The size of the ground state of a Coulomb-plus-logarithmic potential for charmonium, from energies alone

In the continuum in three dimensions, H = −0.625∇² + V(r), in GeV and GeV⁻¹, for two quarks of mass 1.6, with V(r) = −0.1/r + 0.6 ln r. Without its wavefunction, bound the ground state's kinetic energy ⟨T⟩, ⟨r²⟩, ⟨1/r⟩, the density at the origin, and the polarizability α, defined by the second-order shift −½αF² under a potential Fz. Each gap is relative to the middle of its interval.

Bounds are rounded outwards (lower ones down, upper ones up), and the least transition energy Δ is rounded down. Gaps and other percentages come from the printed numbers.

Validated node counts give 0.5691443 < E < 0.5691444 for the ground state, and put the lowest p level above 0.9622491. So every dipole transition costs at least Δ = 0.393104. The Thomas–Reiche–Kuhn sum Σ(Eₙ − E)|⟨n|z|0⟩|² = 0.625 then gives ⟨r²⟩ ≤ 1.875/Δ ≤ 4.7698 and ⟨T⟩ ≥ 3Δ/4 ≥ 0.29482 (Bertlmann–Martin).

For any f, the ground-state energy E(δ) of H + δf is concave in δ, with slope ⟨f⟩ at 0. So ⟨f⟩ lies between (E(δ) − E)/δ and (E − E(−δ))/δ, which need only lower bounds on E(±δ) and the upper bound on E. A numerical wavefunction was used to choose the size of δ, but any δ gives valid bounds.

For f = T, which changes the mass:
δ | E(δ) above | lower | E(−δ) above | upper | gap
0.1 | 0.60107 | 0.319 | 0.53364 | 0.356 | 11%
0.02 | 0.5757926 | 0.3324 | 0.5623539 | 0.3396 | 2.1%
0.004 | 0.5704851 | 0.3351 | 0.5677977 | 0.3367 | 0.48%

For f = r², H − δf is unbounded below, which gives no upper bound:
δ | E(δ) above | lower
0.01 | 0.61113 | 4.19
0.002 | 0.5780259 | 4.440
0.0004 | 0.5709442 | 4.499

For f = 1/r:
δ | E(δ) above | lower | E(−δ) above | upper | gap
0.05 | 0.604523 | 0.707 | 0.532679 | 0.730 | 3.2%
0.01 | 0.5763060 | 0.7161 | 0.5619390 | 0.7206 | 0.63%
0.002 | 0.5705801 | 0.7178 | 0.5677067 | 0.7189 | 0.15%

For f = V′ = 0.1/r² + 0.6/r:
δ | E(δ) above | lower | E(−δ) above | upper | gap
0.05 | 0.594741 | 0.511 | 0.542690 | 0.530 | 3.7%
0.01 | 0.5743307 | 0.5186 | 0.5639235 | 0.5221 | 0.67%
0.002 | 0.5701843 | 0.51995 | 0.5681029 | 0.52075 | 0.15%

From ⟨T⟩ ≤ 0.3367, Heisenberg's inequality gives ⟨r²⟩ ≥ 1.40625/⟨T⟩ ≥ 4.1765, and its Coulomb version gives ⟨1/r⟩ ≤ √(⟨T⟩/0.625) ≤ 0.73398. The first is exact for a Gaussian and the second for an exponential. At the uncertified true values, ⟨T⟩ ≈ 0.33592, ⟨r²⟩ ≈ 4.5152 and ⟨1/r⟩ ≈ 0.71835, these two inequalities miss by 7.3% and 2.1%, while the sum rule misses ⟨r²⟩ by 5.6% and ⟨T⟩ by 12%.

Altogether 4.499 ≤ ⟨r²⟩ ≤ 4.7698. Since α = 2Σ|⟨n|z|0⟩|²/(Eₙ − E), Cauchy–Schwarz with the sum rule gives α ≥ ⟨r²⟩²/2.8125 ≥ 7.19 (Kirkwood), and replacing each denominator by Δ gives α ≤ 2⟨r²⟩/(3Δ) ≤ 8.09. By Schwinger's identity, |ψ(0)|² = ⟨V′⟩/(2.5π) is between 0.06620 and 0.06631.

The same steps, at the smallest δ, for other parameters:
- V = −0.3/r + 0.6 ln r has Δ = 0.47324 and 0.3549 ≤ ⟨T⟩ ≤ 0.4225, so 3.328 ≤ ⟨r²⟩ ≤ 3.963, which miss the uncertified 3.6852 by 9.7% and 7.5%. Concavity gives ⟨r²⟩ ≥ 3.675, so 4.80 ≤ α ≤ 5.59.